Ground-state bootstrap of three planar rotors with chiral coupling

The angles φⱼ have period 2π, and nⱼ = −i ∂/∂φⱼ has no cut-off. H = n₁² + n₂² + n₃² + V, with
  V = 0.5 sin(φ₁ − φ₃) + 0.5 sin(φ₂ − φ₃) − 4 cos 2φ₃.
Bound the ground energy E₀ on both sides.

Bounds are rounded outwards (lower ones down, upper ones up). Gaps and growth factors come from the printed numbers.

The ground state is invariant under (φ₁, φ₂, φ₃) → (−φ₁, −φ₂, −φ₃ + π), (φ₁, φ₂, φ₃) → (φ₁ + π, φ₂ + π, φ₃ + π) and (φ₁, φ₂) → (φ₂, φ₁). For an angle θ, write i[H, θ] = 2κm with [θ, m] = i, and V′ = i[m, V]. The stationarity of m sin tθ is the recursion 2κt⟨m cos tθ m⟩ = ⟨V′ sin tθ⟩ − ½κt³⟨cos tθ⟩. For instance, at t = 1:
  θ = φ₁ − φ₃: κ = 2, m = 0.5n₁ − 0.5n₃, V′ = 0.5 cos(φ₁ − φ₃) + 0.25 cos(φ₂ − φ₃) − 4 sin 2φ₃
    ⟨m cos θ m⟩ = (16⟨cos(φ₁ + φ₃)⟩ − 8⟨cos(φ₁ − φ₃)⟩ + ⟨sin(φ₁ − φ₂)⟩ + 2⟨sin(2φ₁ − 2φ₃)⟩ + ⟨sin(φ₁ + φ₂ − 2φ₃)⟩ − 16⟨cos(φ₁ − 3φ₃)⟩)/32
  θ = 2φ₃: κ = 4, m = 0.5n₃, V′ = −0.25 cos(φ₁ − φ₃) − 0.25 cos(φ₂ − φ₃) + 4 sin 2φ₃
    ⟨m cos θ m⟩ = (16 − ⟨sin(φ₁ + φ₃)⟩ − ⟨sin(φ₂ + φ₃)⟩ − 16⟨cos 2φ₃⟩ + ⟨sin(φ₁ − 3φ₃)⟩ + ⟨sin(φ₂ − 3φ₃)⟩ − 16⟨cos 4φ₃⟩)/64

For a real periodic F, H is the local energy ε = (H exp F)/exp F plus a positive form in the operators ∂ⱼ − ∂ⱼF. Take
  F = −0.13 sin(φ₁ − φ₃) − 0.13 sin(φ₂ − φ₃) + 0.56 cos 2φ₃
  ∂₁F = −0.13 cos(φ₁ − φ₃)
  ∂₂F = −0.13 cos(φ₂ − φ₃)
  ∂₃F = 0.13 cos(φ₁ − φ₃) + 0.13 cos(φ₂ − φ₃) − 1.12 sin 2φ₃
  ε = −0.661 + 0.1456 sin(φ₁ + φ₃) + 0.24 sin(φ₁ − φ₃) − 0.0169 cos(φ₁ − φ₂) + 0.1456 sin(φ₂ + φ₃) + 0.24 sin(φ₂ − φ₃) − 1.76 cos 2φ₃ − 0.0169 cos(2φ₁ − 2φ₃) − 0.0169 cos(φ₁ + φ₂ − 2φ₃) − 0.1456 sin(φ₁ − 3φ₃) − 0.0169 cos(2φ₂ − 2φ₃) − 0.1456 sin(φ₂ − 3φ₃) + 0.6272 cos 4φ₃
A sum of squares proves ε ≥ −2.59, so E₀ ≥ −2.59. With more harmonics,
  F = −0.08 sin(φ₁ + φ₃) − 0.19 sin(φ₁ − φ₃) − 0.08 sin(φ₂ + φ₃) − 0.19 sin(φ₂ − φ₃) + 0.66 cos 2φ₃ + 0.01 sin(φ₁ − 3φ₃) + 0.01 sin(φ₂ − 3φ₃) − 0.03 cos 4φ₃
  ε = −0.9644 + 0.0304 cos(φ₁ + φ₂) + 0.0944 sin(φ₁ + φ₃) + 0.186 sin(φ₁ − φ₃) − 0.0434 cos(φ₁ − φ₂) + 0.0944 sin(φ₂ + φ₃) + 0.186 sin(φ₂ − φ₃) − 1.1864 cos 2φ₃ − 0.0064 cos(2φ₁ + 2φ₃) − 0.0377 cos(2φ₁ − 2φ₃) − 0.0064 cos(φ₁ + φ₂ + 2φ₃) − 0.0409 cos(φ₁ + φ₂ − 2φ₃) − 0.1284 sin(φ₁ + 3φ₃) − 0.1604 sin(φ₁ − 3φ₃) + 0.0209 cos(φ₁ − φ₂ + 2φ₃) + 0.0209 cos(φ₁ − φ₂ − 2φ₃) − 0.0064 cos(2φ₂ + 2φ₃) − 0.0377 cos(2φ₂ − 2φ₃) − 0.1284 sin(φ₂ + 3φ₃) − 0.1604 sin(φ₂ − 3φ₃) + 0.388 cos 4φ₃ + 0.0076 cos(2φ₁ − 4φ₃) + 0.0114 cos(φ₁ + φ₂ − 4φ₃) + 0.0096 sin(φ₁ + 5φ₃) + 0.0624 sin(φ₁ − 5φ₃) − 0.0024 cos(φ₁ − φ₂ + 4φ₃) − 0.0024 cos(φ₁ − φ₂ − 4φ₃) + 0.0076 cos(2φ₂ − 4φ₃) + 0.0096 sin(φ₂ + 5φ₃) + 0.0624 sin(φ₂ − 5φ₃) − 0.1584 cos 6φ₃ − 0.0005 cos(2φ₁ − 6φ₃) − 0.0009 cos(φ₁ + φ₂ − 6φ₃) − 0.0036 sin(φ₁ − 7φ₃) − 0.0005 cos(2φ₂ − 6φ₃) − 0.0036 sin(φ₂ − 7φ₃) + 0.0072 cos 8φ₃
Now ε ≥ −2.11, so E₀ ≥ −2.11.

At level L, an operator O combines products of up to L of V's exponentials, and of up to L − 1 with one nⱼ. Every state has ⟨O†O⟩ ≥ 0, and the ground state is stationary and has ⟨O†[H, O]⟩ ≥ 0 too. The least and greatest ⟨H⟩ that they allow bound E₀, by exactly checked semidefinite duals. The gap is from the lower bound to the best trial energy, relative to the energy gained from V, −E₀ ≈ 1.69.

L | operators | lower, from ⟨O†O⟩ alone | lower | upper | gap | seconds
1 | 10 | −2.19 | −2.01 | none | 0.19 | 0.1
2 | 46 | −1.746 | −1.703 | 0.53 | 0.0070 | 0.6
3 | 138 | −1.702 | −1.691245 | −1.00 | 4.6×10⁻⁵ | 23

Trial states give E₀ ≤ −1.642 (a product state) and E₀ ≤ −1.691168 (all |nⱼ| ≤ 9). The bootstrap's upper bound can't pass about −1.45, the ground energy with n shifted by (0.5, 0.5, 0.5), whose commutators are the same. With constraints left out at level 2:

restriction | lower | distance from the best trial energy grows by
no exponential multiplies an nⱼ | −1.777 | ×7.3
only multiples of one term's angle | −1.713 | ×1.8
⟨O†[H, O]⟩ ≥ 0 only at level 1, stationarity kept | −1.742 | ×4.3
no new operator uses φ₁ − φ₃ or φ₂ − φ₃ | −1.770 | ×6.7
no new operator uses 2φ₃ | −1.93 | ×20

The constraints bound other means too. The last two columns are uncertified.

mean of | certified at level 2, with ⟨H⟩ ≤ the trial energy | an optimum of ⟨O†O⟩ ≥ 0 at level 1 | product state
sin(φ₁ − φ₃) | [−0.404, −0.304] | −0.49 | −0.34
cos 2φ₃ | [0.608, 0.650] | 0.66 | 0.64
n₁² | [0.056, 0.104] | 0.084 | 0.078
n₁n₂ | [−0.011, 0.011] | −0.00043 | 0 within 10⁻⁴
n₃² | [0.94, 1.12] | 0.76 | 1.11

Second-order perturbation theory gives −2.125, which is provably too low. The harmonic approximation min V + ½Σω, with min V ≈ −5 and ω ≈ 0.97, 1, 5.84, gives −1.095, which is provably too high.